²⁸Si in the p1/2–s1/2–d5/2 shell model with pairing and quadrupole forces, spin 0

²⁸Si is modelled as eight protons and eight neutrons outside an inert ¹²C core, in the finite basis of the orbits 0p1/2, 1s1/2 and 0d5/2 at ε = 0, 3.1 and 3.9 MeV. They interact only through isovector pairing of time-reversed states, with G = 1 MeV (so that a J = 0 pair in one orbit gains (j + ½)G), and the force −0.4 MeV·(r₁r₂/b²)² P₂(cos θ₁₂) between distinct nucleons, for oscillator orbitals of length b. Bound E, the lowest of the 31 levels with spin I = 0 and either parity.

After allowing for any numerical error, bounds are rounded outwards (lower ones down, upper ones up). Gaps come from the printed numbers, and each set of other percentages is rounded to sum to 100%, counting any unlisted rest.

Diagonal elements of the interaction V, in MeV:
p1/2–p1/2, J = 0, 1: −1.00, 0
p1/2–s1/2, J = 0, 1: 0, 0 (T = 0) and 0, 0 (T = 1)
p1/2–d5/2, J = 2, 3: 0, 0 (T = 0) and 0, 0 (T = 1)
s1/2–s1/2, J = 0, 1: −1.00, 0
s1/2–d5/2, J = 2, 3: 0.16, −0.80 (T = 0) and −0.16, 0.80 (T = 1)
d5/2–d5/2, J = 0…5: −4.12, −0.74, −0.11, 0.46, 0.56, −0.40
Between J = 0 pairs in p1/2, s1/2, d5/2, V ≈ [−1.00, −1.00, −1.73; −1.00, −1.00, −3.12; −1.73, −3.12, −4.12].

Average over all determinants of protons (p1/2)² (s1/2)² (d5/2)⁴, neutrons (p1/2)² (s1/2)² (d5/2)⁴. Pair counts times means of the unrounded V, isospin 0 then 1, are 3·0 + 3·(−1.000) for p1/2–p1/2, 3·0 + 3·(−1.000) for s1/2–s1/2, 8·(−0.400) + 24·0.400 for s1/2–d5/2 and (28/3)·(−0.160) + (56/3)·0.024 for d5/2–d5/2, with a mean of 0 for the other 48 pairs. With Σε = 43.6, this centroid, taken without regard to spin, is 42.95.

H is the sum over 120 pairs of V + (ε₁ + ε₂)/15, whose lowest eigenvalues, with their (J, T), are at least −6.309 (0⁺, 1), −1.023 (3⁺, 0), −0.899 (1⁺, 0), −0.448 (2⁺, 1), −0.251 (0⁺, 1), −0.001 (1⁺, 0), 0.119 (5⁺, 0), 0.206 (0⁻, 0), 0.206 (0⁻, 1) and 0.206 (1⁻, 0). So E ≥ 120·(−6.309) ≥ −757.08. By Yang's bound one pair state holds at most 16·6/(2·20) = 12/5 pairs, so filling the multiplets gives E ≥ (36/5)·(−6.309) + (84/5)·(−1.023) + (36/5)·(−0.899) + 36·(−0.448) + (36/5)·(−0.251) + (36/5)·(−0.001) + (132/5)·0.119 + (12/5)·0.206 + (36/5)·0.206 + (12/5)·0.206 ≥ −81.42.

Minimizing ⟨H⟩ over two-body density matrices that obey necessary conditions gives a lower bound. Coupled to good angular momentum, the matrix has 30 entries, with ⟨I²⟩ = 0. D, Q and G require ⟨O†O⟩ ≥ 0 for O = aa, a†a† and a†a, and T1 and T2 require ⟨O†O + OO†⟩ ≥ 0 for a†a†a† and a†a†a, in blocks labelled by the rank, parity and isospin of O. Where a row's optimum clearly violates a block not yet imposed, one is named.
conditions | blocks, largest size | E ≥ | gap | violated eigenvalue | time
D | 16, 3 | −458.89 | 3261% | G(1⁺, 0): −15 | 20 ms
DQ | 32, 3 | 15.42 | 84% | G(1⁺, 0): −0.57 | 30 ms
DG | 36, 3 | 22.25 | 39% | Q(3⁺, 0): −0.21 | 40 ms
DQG | 52, 3 | 26.04 | 13% | T2(3/2⁺, 1/2): −0.051 | 50 ms
+T1 | 75, 8 | 26.04 | 13% | T2(3/2⁺, 1/2): −0.051 | 90 ms
+T2 | 102, 24 | 27.73 | 1.9% | – | 0.3 s
From above, diagonalization in the better parity sector (167 states, 60 ms) gives 28.02. So 27.73 ≤ E ≤ 28.02 MeV, with the lower bound from the +T2 row, whose own certificate isn't printed. Gaps to that upper bound are shares of 14.93 MeV, the trial state's gain below the centroid.

In the trial state, the DQG certificate's squares make up its gap of 1.98 MeV (Q 59%, G 41%). Of its 20 G blocks, these matter most. Listed, from unrounded values, are the lowest eigenvalue at the DQ optimum, the MeV lost if the block is dropped, its squares' value in the trial state, and the main transitions in its leading square (where that is well determined).
block | eigenvalue | loss | value | transitions
(3⁺, 0) | −0.33 | 0.68 | 0.31 | 49% s1/2→d5/2, 40% d5/2→s1/2, 11% d5/2→d5/2
(1⁺, 0) | −0.57 | 0.66 | 0.08 | –
(2⁺, 0) | −0.33 | 0.60 | 0.14 | 53% s1/2→d5/2, 47% d5/2→s1/2
(5⁺, 0) | −0.17 | 0.57 | 0.21 | 100% d5/2→d5/2
(0⁺, 1) | 0.08 | 0.26 | 0.04 | 68% d5/2→d5/2, 17% p1/2→p1/2, 15% s1/2→s1/2
(3⁻, 0) | −0.11 | 0.098 | 0.01 | 95% d5/2→p1/2, 5% p1/2→d5/2
(2⁻, 0) | −0.11 | 0.071 | 0.01 | 95% d5/2→p1/2, 5% p1/2→d5/2
(1⁻, 0) | −0.19 | 0.037 | 0.01 | 96% s1/2→p1/2

The orbits' occupations (uncertified), and the number of pairs in the fullest J = 0 isotriplet:
optimum | p1/2 | s1/2 | d5/2 | pairs
DQ | 3.82 | 2.86 | 9.32 | 5.98
DQG | 3.96 | 2.88 | 9.17 | 3.79
+T1 | 3.96 | 2.88 | 9.17 | 3.79
+T2 | 3.96 | 3.04 | 9.00 | 3.59
diagonalization | 3.96 | 2.94 | 9.10 | 3.63

The lowest level of each of these spins, with the same H, has these two lower bounds and upper bound:
I | DQG | +T2 | E ≤
0 | 26.04 | 27.73 | 28.02
2 | 26.45 | 28.85 | 32.15
4 | 28.76 | 31.69 | 35.16
6 | 33.81 | 36.56 | 41.18
8 | 41.60 | 44.06 | 44.11
Above the I = 0 level, I = 2 lies at 0.83 to 4.42, I = 4 lies at 3.67 to 7.43 and I = 6 lies at 8.54 to 13.45 MeV, and I = 8 lies above it too.